Temple's bound for BeLiH₃⁹⁺ as a piece of the triangular lattice

Nuclei 1–5, of charges 1, 1, 4, 3, 1, are fixed in the xy plane at (0,0), (1,1), (3,1), (5,1) and (7,1), with x in units of 0.5 and y in units of 0.5√3. An electron in ℝ³, at distances r₁, …, r₅ from them, has H = −½Δ − 1/r₁ − 1/r₂ − 4/r₃ − 3/r₄ − 1/r₅ in atomic units. We enclose its ground energy E from a trial function's mean ⟨H⟩ and variance σ².

Bounds are rounded outwards (lower ones down, upper ones up), and gaps come from the printed numbers. Each basis's ⟨H⟩ and Eckart's numerator are rounded up, and ρ and Eckart's denominator down.

The point group is Cs, and no two sites are equivalent. The distances, which the sums use unrounded, are
site | to 1 | to 2 | to 3 | to 4 | to 5 | others' charge/distance, summed | ⟨H⟩ in its 1s orbital
1 | 0 | 1 | 1.73 | 2.65 | 3.61 | 4.72 | −4.73
2 | 1 | 0 | 1 | 2 | 3 | 6.83 | −5.89
3 | 1.73 | 1 | 0 | 1 | 2 | 5.08 | −13.1
4 | 2.65 | 2 | 1 | 0 | 1 | 5.88 | −10.3
5 | 3.61 | 3 | 2 | 1 | 0 | 5.61 | −5.18

The ground state has no node, so the group leaves it unchanged, and all trial functions below are invariant too. If ρ is at most the next level of that symmetry, then ⟨(H−E)(H−ρ)⟩ ≥ 0, so E ≥ ⟨H⟩ − σ²/(ρ − ⟨H⟩) once ⟨H⟩ < ρ. Birman–Schwinger with N Sturmian shells on each of the 5 sites and a bounded tail certifies these floors under the first three such levels:
N | lowest | second | third | time
2 | −18.1 | −14.4 | −8.95 | 30 ms
4 | −14.4 | −11.1 | −6.84 | 40 ms
6 | −13.7 | −10.4 | −6.51 | 0.1 s
8 | −13.4 | −10.2 | −6.44 | 0.6 s
11 | −13.28 | −10.04 | −6.404 | 4.2 s
So take ρ = −10.1.

As a first trial function u, add up
4e^(−2r₃²) + 10e^(−15r₃²);
e^(−2r₄²) + e^(−15r₄²).
With T = −½Δ and V = T − H, normalized u has ⟨T⟩ = 6.14, ⟨V⟩ = 18.90, ‖Tu‖² = 138.9, 2⟨Tu,Vu⟩ = 432.1 and ⟨V²⟩ = 523.9. So ⟨H⟩ is in [−12.76, −12.75] and σ² = ‖Hu‖² − ⟨H⟩² ≈ 138.9 − 432.1 + 523.9 − 162.6, from unrounded integrals, is at most 68.1, which gives E ≥ −12.76 − 68.1/2.65 ≥ −38.5.

Now give each site Gaussians with exponents 0.4×2.5ʲ, j = 0–31 for s, 1–10 for p, 1–6 for d and 2–4 for f, and keep their combinations of that symmetry; the interval integrals take 9.5 s. Temple uses the Ritz vector, and Lehmann's bound is Temple's maximized over the basis, which grows in j or in angular momentum, whichever gives the smaller σ². The split is the percentage of σ² within 0.03 of a site, from 0.03 to 0.3, and beyond 0.3 (uncertified).
basis | size | ⟨H⟩ | σ² ≤ | split | Temple | Lehmann | its gap/(−E)
s, j≤3 | 20 | −12.49 | 62.8 | 40/52/8 | −38.8 | −31.1 | 141%
s, j≤6 | 35 | −13.13 | 44.7 | 87/12/1 | −27.9 | −22.6 | 72%
s, j≤10 | 55 | −13.15 | 9.18 | 95/1/4 | −16.2 | −15.7 | 19%
s, j≤15 | 80 | −13.151 | 1.36 | 68/6/26 | −13.60 | −13.57 | 3.2%
s, j≤20 | 105 | −13.151 | 0.526 | 19/16/65 | −13.33 | −13.28 | 0.98%
sp, j≤20 | 205 | −13.1828 | 0.188 | 51/8/41 | −13.244 | −13.238 | 0.42%
spd, j≤20 | 295 | −13.1859 | 0.0984 | 94/2/4 | −13.218 | −13.217 | 0.24%
spd, j≤25 | 320 | −13.18590 | 0.0155 | 63/10/27 | −13.1910 | −13.1903 | 0.033%
spd, j≤31 | 350 | −13.18590 | 0.00689 | 17/22/61 | −13.1882 | −13.1875 | 0.012%
spdf, j≤31 | 410 | −13.185956 | 0.00298 | 34/24/42 | −13.18693 | −13.18656 | 0.0046%
In the last row Temple's bound is 0.00298/3.09 ≈ 0.00096 under ⟨H⟩, and beats the Sturmian floor −13.28.

Raising the top exponent from 3815 to 372529 divides σ² by 6.8 and lifts Temple's bound by 2.6, while the unrounded ⟨H⟩ moves by 9×10⁻⁵. A missing cusp costs variance in proportion to (charge × ψ)² at the site. The best ψ has |ψ| = 0.0047 at {1}, |ψ| = 0.098 at {2}, |ψ| = 4.4 at {3}, |ψ| = 0.66 at {4} and |ψ| = 0.013 at {5}, which, counting every site, predicts shares of <1%, <1%, 99%, 1% and <1%; within 0.03 of the sites, the row s, j≤10 has <1%, <1%, 99%, 1% and <1%.

Leaving out some of the 410 functions moves the two unrounded bounds as follows:
left out | ⟨H⟩ rises by | Lehmann falls by
j>10 | 8.6×10⁻⁵ | 2.1
exponents up to 1 | 0.0021 | 0.0074
p | 0.012 | 0.024
d | 0.0022 | 0.015
f | 5.6×10⁻⁵ | 0.00093
those on {1} | 1.1×10⁻⁶ | 1.1×10⁻⁵
those on {2} | 0.00021 | 0.0029
those on {3} | 1.6 | 2.0
those on {4} | 0.030 | 0.019
those on {5} | 6.6×10⁻⁶ | 8.0×10⁻⁵

The second level's floor from N = 2, −14.4, is under E itself and can't serve as ρ. With ρ = −11.1 from N = 4, Temple's last gap would be 0.0014 in place of 0.00096. Lehmann's method with two levels under ρ = −6.41 gives E ≥ −13.18623. Its floor for the second level of this symmetry, with the second Ritz value, puts that level in [−9.96187, −9.96163], which is [3.22408, 3.22460] above E. By Eckart's inequality, at most (⟨H⟩ − E)/(ρ − E) ≤ 0.00028/3.08 ≤ 9.1×10⁻⁵ of the last Ritz vector's squared norm lies outside the true state. Altogether −13.18623 ≤ E ≤ −13.185956.